A lower bound worked in full for boryldiacetylene (C₄H₃B), (4e, 4o)

The model geometry is planar C2v, with these bond lengths in Å: C1–C2 1.21; C2–C3 1.35; C3–C4 1.22; B–C4 1.49; C1–H1 1.05; B–H2, B–H3 1.17. Angles: C2–C1–H1 180°, C1–C2–C3 180°, C2–C3–C4 180°, C3–C4–B 180°, H2–B–C4 120°. H is the Coulomb Hamiltonian of 4 electrons in the 4 natural orbitals of a ¹A₁ CASSCF/def2-SVP solution, with 14 inner orbitals (11 a₁, 1 b₁, 2 b₂) kept full.

Orbitals (C2v labels; main atomic weights):
1 (b₂): in-plane π(C1–C2); C1 2p 51%, C2 2p 47%
2 (b₁): π(C1–C2); C2 2p 50%, C1 2p 47%
3 (b₁): π*(C1–C2); C1 2p 53%, C2 2p 41%
4 (b₂): in-plane π*(C1–C2); C1 2p 49%, C2 2p 45%

With E_pq = Σ_σ a†_pσ a_qσ, and leaving out the constant energy of the nuclei and inner orbitals, H = Σ h_pq E_pq + ½ Σ (pq|rs)(E_pq E_rs − δ_qr E_ps). The integrals below, rounded to whole millihartrees (mEh), define this finite model, whose lower bounds say nothing about the continuum. Those not related to them by permutation symmetry are zero.
h₁₁ = −1743, h₂₂ = −1743, h₃₃ = −1409, h₄₄ = −1394, h₁₄ = 17, h₂₃ = 22
(11|11) = 473, (22|22) = 466, (33|33) = 505, (44|44) = 506, (11|22) = 432, (11|33) = 441, (11|44) = 476, (22|33) = 472, (22|44) = 439, (33|44) = 466
(12|12) = 19, (13|13) = 13, (14|14) = 137, (23|23) = 136, (24|24) = 13, (34|34) = 20
(11|14) = −12, (11|23) = −11, (12|13) = −1, (12|34) = 17, (13|24) = 13, (13|34) = −2, (14|22) = −2, (14|23) = 110, (14|33) = −16, (14|44) = −12, (22|23) = −3, (23|33) = −19, (23|44) = −11, (24|34) = −1

Enclose its lowest singlet energy E by a trial state and a certificate short enough to check.

Energy bounds are rounded outwards (lower ones down, upper ones up), and floors on eigenvalues and the certificate's constant are rounded down. Gaps come from the printed energies.

The determinant Φ with occupations |2200⟩ has E₀ = 2h₁₁ + 2h₂₂ + (11|11) + (22|22) + 4(11|22) − 2(12|12) = −4343. These orthogonal functions have its spin:
E₃₂E₄₁Φ, with squared norm 4 and coupling to Φ −2(13|24) + 4(14|23) = 414
E₃₂²Φ/2, with coupling to Φ (23|23) = 136, lies −2h₂₂ + 2h₃₃ − (22|22) + (33|33) − 4(11|22) + 4(11|33) + 2(12|12) − 2(13|13) = 755 above it
E₄₁²Φ/2, with coupling to Φ (14|14) = 137
E₃₁²E₄₂²Φ/4, with coupling to Φ 0
On Φ and these, H − E₀ has the lower triangle [0; 414, 4082; 136, 406, 755; 137, 406, 0, 771; 0, 414, 137, 136, 1572]. The coefficients 1, −0.07, −0.14, −0.13, 0.04 give E ≤ −4343 − 71.2355/1.0577 ≤ −4410.34. Full CI, which is numerically exact, gives E ≤ −4412.298, so the correlation energy E₀ − E is 69.298 mEh.

On 4 electrons, H is a sum over pairs of K = (h + h′)/3 + v, where h and h′ act on the pair's two electrons and v is their repulsion. A singlet has on average 3 singlet and 3 triplet pairs. Each costs at least K's lowest eigenvalue for its spin (the D condition). The normalized pair 11 has 2×(−1743)/3 + 473 = −689.0, and 12 has (−1743 − 1743)/3 + 432 ± 19. Here are K's blocks, as rounded lower triangles, each with a floor on its eigenvalues that was proved by exact elimination.
Singlet 11, 14, 22, 23, 33, 44: [−689.0; −9.0, −432.7; 19.0, 0, −696.0; −1.4, 30.0, 6.1, −442.7; 13.0, −2.8, 136.0, −16.5, −434.3; 137.0, −9.0, 13.0, −1.4, 20.0, −423.3] ≥ −761.4
Singlet 12, 13, 24, 34: [−711.0; −4.7, −596.7; 3.7, 127.0, −593.7; 123.0, −12.3, −4.7, −448.3] ≥ −760.0
Triplet 12, 13, 24, 34: [−749.0; −2.7, −622.7; −3.7, −93.0, −619.7; −97.0, 8.3, −2.7, −488.3] ≥ −781.4
Triplet 14, 23: [−706.7; 4.0, −714.7] ≥ −716.4
So E ≥ −3×761.4 − 3×781.4 = −4628.4, a gap of 312% of the correlation energy.

Holes give the Q condition. The full shell has the Fock elements F₁₁ = −1743 + 473 + 2×432 − 19 + 2×441 − 13 + 2×476 − 137 = 1259, F₂₂ = −1743 + 466 + 2×432 − 19 + 2×472 − 136 + 2×439 − 13 = 1241, F₃₃ = −1409 + 505 + 2×441 − 13 + 2×472 − 136 + 2×466 − 20 = 1685, F₄₄ = −1394 + 506 + 2×476 − 137 + 2×439 − 13 + 2×466 − 20 = 1704, F₁₄ = −41 and F₂₃ = −42, and the energy tr(h + F) = −400. Its 4 holes have −F for h and the same repulsion, and form 3 singlet and 3 triplet pairs.
Singlet 11, 14, 22, 23, 33, 44: [−366.3; 2.4, −374.7; 19.0, 0, −361.3; −1.4, 30.0, 15.6, −367.3; 13.0, −2.8, 136.0, −7.1, −618.3; 137.0, 2.4, 13.0, −1.4, 20.0, −630.0] ≥ −694.9
Singlet 12, 13, 24, 34: [−382.3; 2.0, −527.3; 11.7, 127.0, −529.7; 123.0, −4.3, 2.0, −643.7] ≥ −692.7
Triplet 12, 13, 24, 34: [−420.3; 4.0, −553.3; −11.7, −93.0, −555.7; −97.0, 0.3, 4.0, −683.7] ≥ −715.6
Triplet 14, 23: [−648.7; 4.0, −639.3] ≥ −650.2
So E ≥ −400 − 3×694.9 − 3×715.6 = −4631.5, a gap of 316%.

Subtracting squares first does better. Let γ_pq = ⟨E_pq⟩ and Γ_pq,rs = Σ_στ ⟨a†_pσ a†_qτ a_sτ a_rσ⟩ = Γ_qp,sr = Γ_rs,pq in a real state, so that ⟨H⟩ = Σ h_pq γ_pq + ½ Σ (pr|qs) Γ_pq,rs. ‖B‖² is ⟨B†B⟩ summed over any spin components, P†_pq = a†_p↑a†_q↓ + a†_q↑a†_p↓ (one term if p = q), and σ_pq = a†_p σ a_q with Pauli's matrices.
s₁ = ‖E₁₄ + 0.94E₂₃ + 0.3E₃₂ + 0.28E₄₁‖² = 0.0784γ₁₁ + 0.09γ₂₂ + 0.8836γ₃₃ + γ₄₄ + 1.0784Γ₁₄,₄₁ + 0.9736Γ₂₃,₃₂ + 0.56Γ₁₁,₄₄ + 1.1264Γ₁₂,₄₃ + 2.048Γ₁₃,₄₂ + 0.564Γ₂₂,₃₃
s₂ = ‖P†₁₁ + 0.86P†₂₂ + 0.16P†₄₄ + 0.14P†₃₃‖² = 1.7848 − γ₁₁ − 0.7396γ₂₂ − 0.0196γ₃₃ − 0.0256γ₄₄ + 0.5Γ₁₁,₁₁ + 0.3698Γ₂₂,₂₂ + 0.0098Γ₃₃,₃₃ + 0.0128Γ₄₄,₄₄ + 0.86Γ₁₁,₂₂ + 0.14Γ₁₁,₃₃ + 0.16Γ₁₁,₄₄ + 0.1204Γ₂₂,₃₃ + 0.1376Γ₂₂,₄₄ + 0.0224Γ₃₃,₄₄
s₃ = ‖E₂₁ + 0.96E₃₄ − 0.31E₁₂ − 0.28E₄₃‖² = γ₁₁ + 0.0961γ₂₂ + 0.0784γ₃₃ + 0.9216γ₄₄ + 1.0961Γ₁₂,₂₁ + Γ₃₄,₄₃ − 0.62Γ₁₁,₂₂ + 2.0936Γ₁₃,₂₄ − 1.1552Γ₁₄,₂₃ − 0.5376Γ₃₃,₄₄
s₄ = ‖P†₂₂ − 0.86P†₁₁ + 0.14P†₃₃ − 0.1P†₄₄‖² = 1.7692 − 0.7396γ₁₁ − γ₂₂ − 0.0196γ₃₃ − 0.01γ₄₄ + 0.3698Γ₁₁,₁₁ + 0.5Γ₂₂,₂₂ + 0.0098Γ₃₃,₃₃ + 0.005Γ₄₄,₄₄ − 0.86Γ₁₁,₂₂ − 0.1204Γ₁₁,₃₃ + 0.086Γ₁₁,₄₄ + 0.14Γ₂₂,₃₃ − 0.1Γ₂₂,₄₄ − 0.014Γ₃₃,₄₄
s₅ = ‖σ₁₄ + 0.86σ₁₁ − 0.21σ₄₁‖² = 2.3511γ₁₁ + 3γ₄₄ + 5.16γ₁₄ − 2.2188Γ₁₁,₁₁ − 2.0882Γ₁₄,₁₄ − 1.0441Γ₁₄,₄₁ − 4.0764Γ₁₁,₁₄ + 1.26Γ₁₁,₄₄
s₆ = ‖E₁₃ + 0.99E₂₄‖² = γ₃₃ + 0.9801γ₄₄ + Γ₁₃,₃₁ + 0.9801Γ₂₄,₄₂ + 1.98Γ₁₄,₃₂
s₇ = ‖σ₂₃ + 0.98σ₁₄ − 0.2σ₃₂ − 0.19σ₄₁‖² = 0.1083γ₁₁ + 0.12γ₂₂ + 3γ₃₃ + 2.8812γ₄₄ − 1.993Γ₁₄,₁₄ − 0.9965Γ₁₄,₄₁ − 2.08Γ₂₃,₂₃ − 1.04Γ₂₃,₃₂ + 1.1172Γ₁₁,₄₄ + 1.544Γ₁₂,₃₄ + 0.772Γ₁₂,₄₃ − 4.072Γ₁₃,₂₄ − 2.036Γ₁₃,₄₂ + 1.2Γ₂₂,₃₃
s₈ = ‖E₂₃ − 0.94E₁₄ + 0.04E₄₁ − 0.02E₃₂‖² = 0.0016γ₁₁ + 0.0004γ₂₂ + γ₃₃ + 0.8836γ₄₄ + 0.8852Γ₁₄,₄₁ + 1.0004Γ₂₃,₃₂ − 0.0752Γ₁₁,₄₄ + 0.1176Γ₁₂,₄₃ − 1.8816Γ₁₃,₄₂ − 0.04Γ₂₂,₃₃
s₉ = ‖P†₂₂ + 0.79P†₂₃‖² = 2.2482 − 1.6241γ₂₂ − 0.6241γ₃₃ − 1.58γ₂₃ + 0.5Γ₂₂,₂₂ + 0.6241Γ₂₃,₂₃ + 0.6241Γ₂₃,₃₂ + 1.58Γ₂₂,₂₃
s₁₀ = ‖E₁₂ + 0.92E₄₃ + 0.29E₂₁ + 0.29E₃₄‖² = 0.0841γ₁₁ + γ₂₂ + 0.8464γ₃₃ + 0.0841γ₄₄ + 1.0841Γ₁₂,₂₁ + 0.9305Γ₃₄,₄₃ + 0.58Γ₁₁,₂₂ + 2.0082Γ₁₃,₂₄ + 1.1136Γ₁₄,₂₃ + 0.5336Γ₃₃,₄₄

In ⟨H⟩ − 172.7s₁ − 57s₂ − 32s₃ − 17s₄ − 3.8s₅ − 39.6s₆ − 13s₇ − 49s₈ − 5.9s₉ − 6s₁₀, these coefficients change:
constant: −1.7848×57 − 1.7692×17 − 2.2482×5.9 ≥ −145.08
γ₁₁: −1743 − 0.0784×172.7 + 57 − 32 + 0.7396×17 − 2.3511×3.8 − 0.1083×13 − 0.0016×49 − 0.0841×6 ≈ −1729.89
γ₂₂: −1743 − 0.09×172.7 + 0.7396×57 − 0.0961×32 + 17 − 0.12×13 − 0.0004×49 + 1.6241×5.9 − 6 ≈ −1700.46
γ₃₃: −1409 − 0.8836×172.7 + 0.0196×57 − 0.0784×32 + 0.0196×17 − 39.6 − 3×13 − 49 + 0.6241×5.9 − 0.8464×6 ≈ −1691.65
γ₄₄: −1394 − 172.7 + 0.0256×57 − 0.9216×32 + 0.01×17 − 3×3.8 − 0.9801×39.6 − 2.8812×13 − 0.8836×49 − 0.0841×6 ≈ −1726.03
γ₁₄: 34 − 5.16×3.8 ≈ 14.39
γ₂₃: 44 + 1.58×5.9 ≈ 53.32
Γ₁₁,₁₁: 236.5 − 0.5×57 − 0.3698×17 + 2.2188×3.8 ≈ 210.14
Γ₁₂,₂₁: 19 − 1.0961×32 − 1.0841×6 ≈ −22.58
Γ₁₃,₃₁: 13 − 39.6 = −26.6
Γ₁₄,₁₄: 476 + 2.0882×3.8 + 1.993×13 ≈ 509.84
Γ₁₄,₄₁: 137 − 1.0784×172.7 + 1.0441×3.8 + 0.9965×13 − 0.8852×49 ≈ −75.69
Γ₂₂,₂₂: 233 − 0.3698×57 − 0.5×17 − 0.5×5.9 ≈ 200.47
Γ₂₃,₂₃: 472 + 2.08×13 − 0.6241×5.9 ≈ 495.36
Γ₂₃,₃₂: 136 − 0.9736×172.7 + 1.04×13 − 1.0004×49 − 0.6241×5.9 ≈ −71.32
Γ₂₄,₄₂: 13 − 0.9801×39.6 ≈ −25.81
Γ₃₃,₃₃: 252.5 − 0.0098×57 − 0.0098×17 ≈ 251.77
Γ₃₄,₄₃: 20 − 32 − 0.9305×6 ≈ −17.58
Γ₄₄,₄₄: 253 − 0.0128×57 − 0.005×17 ≈ 252.19
Γ₁₁,₁₄: −24 + 4.0764×3.8 ≈ −8.51
Γ₁₁,₂₂: 19 − 0.86×57 + 0.62×32 + 0.86×17 − 0.58×6 = 0.96
Γ₁₁,₃₃: 13 − 0.14×57 + 0.1204×17 ≈ 7.07
Γ₁₁,₄₄: 137 − 0.56×172.7 − 0.16×57 − 0.086×17 − 1.26×3.8 − 1.1172×13 + 0.0752×49 ≈ 14.08
Γ₁₂,₃₄: 26 − 1.544×13 ≈ 5.93
Γ₁₂,₄₃: 220 − 1.1264×172.7 − 0.772×13 − 0.1176×49 ≈ 9.67
Γ₁₃,₂₄: 34 − 2.0936×32 + 4.072×13 − 2.0082×6 ≈ 7.89
Γ₁₃,₄₂: 220 − 2.048×172.7 + 2.036×13 + 1.8816×49 ≈ −15.02
Γ₁₄,₂₃: 34 + 1.1552×32 − 1.1136×6 ≈ 64.28
Γ₁₄,₃₂: 26 − 1.98×39.6 ≈ −52.41
Γ₂₂,₂₃: −6 − 1.58×5.9 ≈ −15.32
Γ₂₂,₃₃: 136 − 0.564×172.7 − 0.1204×57 − 0.14×17 − 1.2×13 + 0.04×49 ≈ 15.71
Γ₂₂,₄₄: 13 − 0.1376×57 + 0.1×17 ≈ 6.86
Γ₃₃,₄₄: 20 − 0.0224×57 + 0.5376×32 + 0.014×17 − 0.5336×6 ≈ 32.96
Sharing each, unrounded, among its equal moments gives new integrals, and a new K.
Singlet 11, 14, 22, 23, 33, 44: [−732.97; −2.63, −717.82; 0.96, 0, −732.70; −1.41, 5.94, 1.73, −706.67; 7.07, −2.83, 15.71, −14.30, −624.22; 14.08, −13.58, 6.86, −1.41, 32.96, −646.32] ≥ −735.64
Singlet 12, 13, 24, 34: [−734.03; −3.11, −726.11; 0.40, −3.57, −728.97; 7.80, −15.60, −3.11, −690.81] ≥ −735.64
Triplet 12, 13, 24, 34: [−688.87; −1.11, −672.91; −0.40, 11.46, −677.35; −1.87, 11.60, −1.11, −655.64] ≥ −689.02
Triplet 14, 23: [−566.44; 58.35, −564.02] ≥ −623.60
So E ≥ −145.08 − 3×735.64 − 3×689.02 = −4419.06, a gap of 9.8%, and with the short trial state −4419.06 ≤ E ≤ −4410.34.

What each square buys, with the weights optimized afresh each time:
square | E ≥ with those up to it | E ≥ with all but it
s₁ | −4458.9 | −4605.6
s₂ | −4440.2 | −4451.2
s₃ | −4431.5 | −4434.5
s₄ | −4429.2 | −4424.8
s₅ | −4426.4 | −4425.5
s₆ | −4425.1 | −4423.6
s₇ | −4424.0 | −4423.1
s₈ | −4421.2 | −4423.9
s₉ | −4418.1 | −4420.8
s₁₀ | −4417.8 | −4418.1

A semidefinite program over all squares of aa, a†a† and a†a (DQG) certifies −4414.54 (a gap of 3.2%, in 0.06 s). Adding T1 and T2′, the sums of two squares of cubic operators whose three-electron terms cancel, gives −4412.957 (a gap of 0.95%, in 0.2 s).